The magnetization curve of the spin-(½, 3/2) XXZ sawtooth chain with single-ion anisotropy

Each cell n ∈ ℤ has spins aₙ and bₙ of lengths ½ and 3/2 (ħ = 1), and

H = H₀ − h Sᶻ_total, with H₀ = Σₙ [aˣₙbˣₙ + aʸₙbʸₙ + bˣₙaˣₙ₊₁ + bʸₙaʸₙ₊₁ + 0.5 (aᶻₙbᶻₙ + bᶻₙaᶻₙ₊₁) + 0.75 (aˣₙaˣₙ₊₁ + aʸₙaʸₙ₊₁) + 0.375 aᶻₙaᶻₙ₊₁ + (bᶻₙ)²].

Bound M, the ground state's Sᶻ per cell, for h ≥ 0.

Bounds on energies, M and h are rounded outwards (lower ones down, upper ones up). Widths come from the printed bounds.

Let e(h) be the ground-state energy per cell. At h = 2.7, the translates of

K = 0.5 (aˣ₁bˣ₁ + aʸ₁bʸ₁) + 0.5 (aˣ₂bˣ₂ + aʸ₂bʸ₂) + bˣ₁aˣ₂ + bʸ₁aʸ₂ + 0.5 aᶻ₂bᶻ₂ + 0.5 bᶻ₁aᶻ₂ + 0.75 (aˣ₁aˣ₂ + aʸ₁aʸ₂) + 0.375 aᶻ₁aᶻ₂ + 0.75 (bᶻ₁)² + 0.25 (bᶻ₂)² − 0.25 aᶻ₁ − 2.45 aᶻ₂ − 2 bᶻ₁ − 0.7 bᶻ₂

add up to H. The lowest sectors of K begin at −2.712 for total Sᶻ = 1 (12 states), −2.912 for 2 (8), −2.863 for 3 (4) and −2.30625 for 4 (1). So e(2.7) ≥ −2.912.

Below, L ≤ e comes in the same way from clusters of up to eight spins, with optimized weights. These are separate certificates, which are not printed, and L(2.7) = −2.855 improves on the bound from K. A matrix-product state with ⟨H₀⟩ ≤ ε and magnetization m (both rounded safely) gives e ≤ U = ε − hm, rounded up. Reversing all spins shows that M ≥ 0 for h > 0. A ground state at h is a trial state at h′, so (h′ − h)M ≤ U(h) − L(h′), and the best h′ on each side gives the last column. A cluster certificate proves M = 2 for h > 3.677.

h | ε | m | U | L | proved M
0 | −1.1798 | 0 | −1.1798 | −1.205 | within ±0.14
0.3 | −1.1601 | 0.1307 | −1.1993 | −1.221 | 0 to 0.28
0.6 | −1.1001 | 0.2638 | −1.2583 | −1.283 | 0.12 to 0.41
0.9 | −0.9972 | 0.4009 | −1.358 | −1.379 | 0.25 to 0.55
1.2 | −0.8474 | 0.5434 | −1.4994 | −1.521 | 0.40 to 0.69
1.5 | −0.6444 | 0.6936 | −1.6848 | −1.705 | 0.54 to 0.84
1.8 | −0.3678 | 0.8607 | −1.917 | −1.935 | 0.70 to 1.00
2.1 | −0.1058 | 1 | −2.2058 | −2.217 | 0.90 to 1.05
2.4 | −0.1058 | 1 | −2.5058 | −2.518 | 0.96 to 1.17
2.7 | 0.3989 | 1.1985 | −2.837 | −2.855 | 1.06 to 1.33
3 | 0.8031 | 1.3404 | −3.2181 | −3.234 | 1.21 to 1.46
3.3 | 1.2737 | 1.4896 | −3.6419 | −3.656 | 1.35 to 1.62
3.6 | 2.1282 | 1.7356 | −4.1199 | −4.1253 | 1.54 to 1.96
3.9 | 3.09375 | 2 | −4.70625 | −4.70625 | 2

The trial states stay at m ≈ 1 (1/2 of saturation) from h = 2.1 to 2.4, but with U − L up to 0.0122 there, M is held only loosely. The trial state at h = 2.1 has, averaged over n, ⟨aᶻₙ⟩ = 0.265, ⟨bᶻₙ⟩ = 0.735, ⟨aˣₙbˣₙ + aʸₙbʸₙ⟩ = −0.549, ⟨bˣₙaˣₙ₊₁ + bʸₙaʸₙ₊₁⟩ = −0.549, ⟨aᶻₙbᶻₙ⟩ = 0.110, ⟨bᶻₙaᶻₙ₊₁⟩ = 0.110, ⟨aˣₙaˣₙ₊₁ + aʸₙaʸₙ₊₁⟩ = 0.120, ⟨aᶻₙaᶻₙ₊₁⟩ = 0.070 and ⟨(bᶻₙ)²⟩ = 0.767.

At h = 2.4, the rows 2.1 and 2.7 give (−2.217 + 2.5058)/0.3 ≤ M ≤ (−2.5058 + 2.855)/0.3. That interval depends on the cluster (a run of sites in the order a₁, b₁, a₂, …) as follows. The row a₁…b₂ beats the −2.912 of K on the same cluster, because K has simple weights in place of the optimal ones.

best of up to three clusters of each length, by the sum of both L | L(2.1) | L(2.7) | M(2.4) | width, as a part of saturation | time
a₁b₁a₂ | −2.366 | −3.072 | 0.46 to 1.89 | 72% | 0.05 s
a₁…b₂ | −2.267 | −2.892 | 0.79 to 1.29 | 25% | 0.08 s
b₁…b₃ | −2.237 | −2.879 | 0.89 to 1.25 | 18% | 0.1 s
a₁…b₃ | −2.229 | −2.864 | 0.92 to 1.20 | 14% | 0.4 s
a₁…a₄ | −2.22 | −2.859 | 0.95 to 1.18 | 12% | 1 s
first table (up to 8 spins) | −2.217 | −2.855 | 0.96 to 1.17 | 11% | 5 s

The rounded table can't prove an exactly flat plateau, but it limits how wide one can be. A state of magnetization M has ⟨H₀⟩ ≥ L + hM for every row of the first table. To be a ground state it must lie at or below every trial energy, which is possible only between the fields listed here for chosen values of M.

M | ⟨H₀⟩ ≥ | lowest h | highest h
0 | −1.205 | 0 | (−1.1601 + 1.205)/0.1307 ≤ 0.35
1 | −0.117 | (−0.117 + 0.3678)/(1 − 0.8607) ≥ 1.80 | (0.3989 + 0.117)/(1.1985 − 1) ≤ 2.60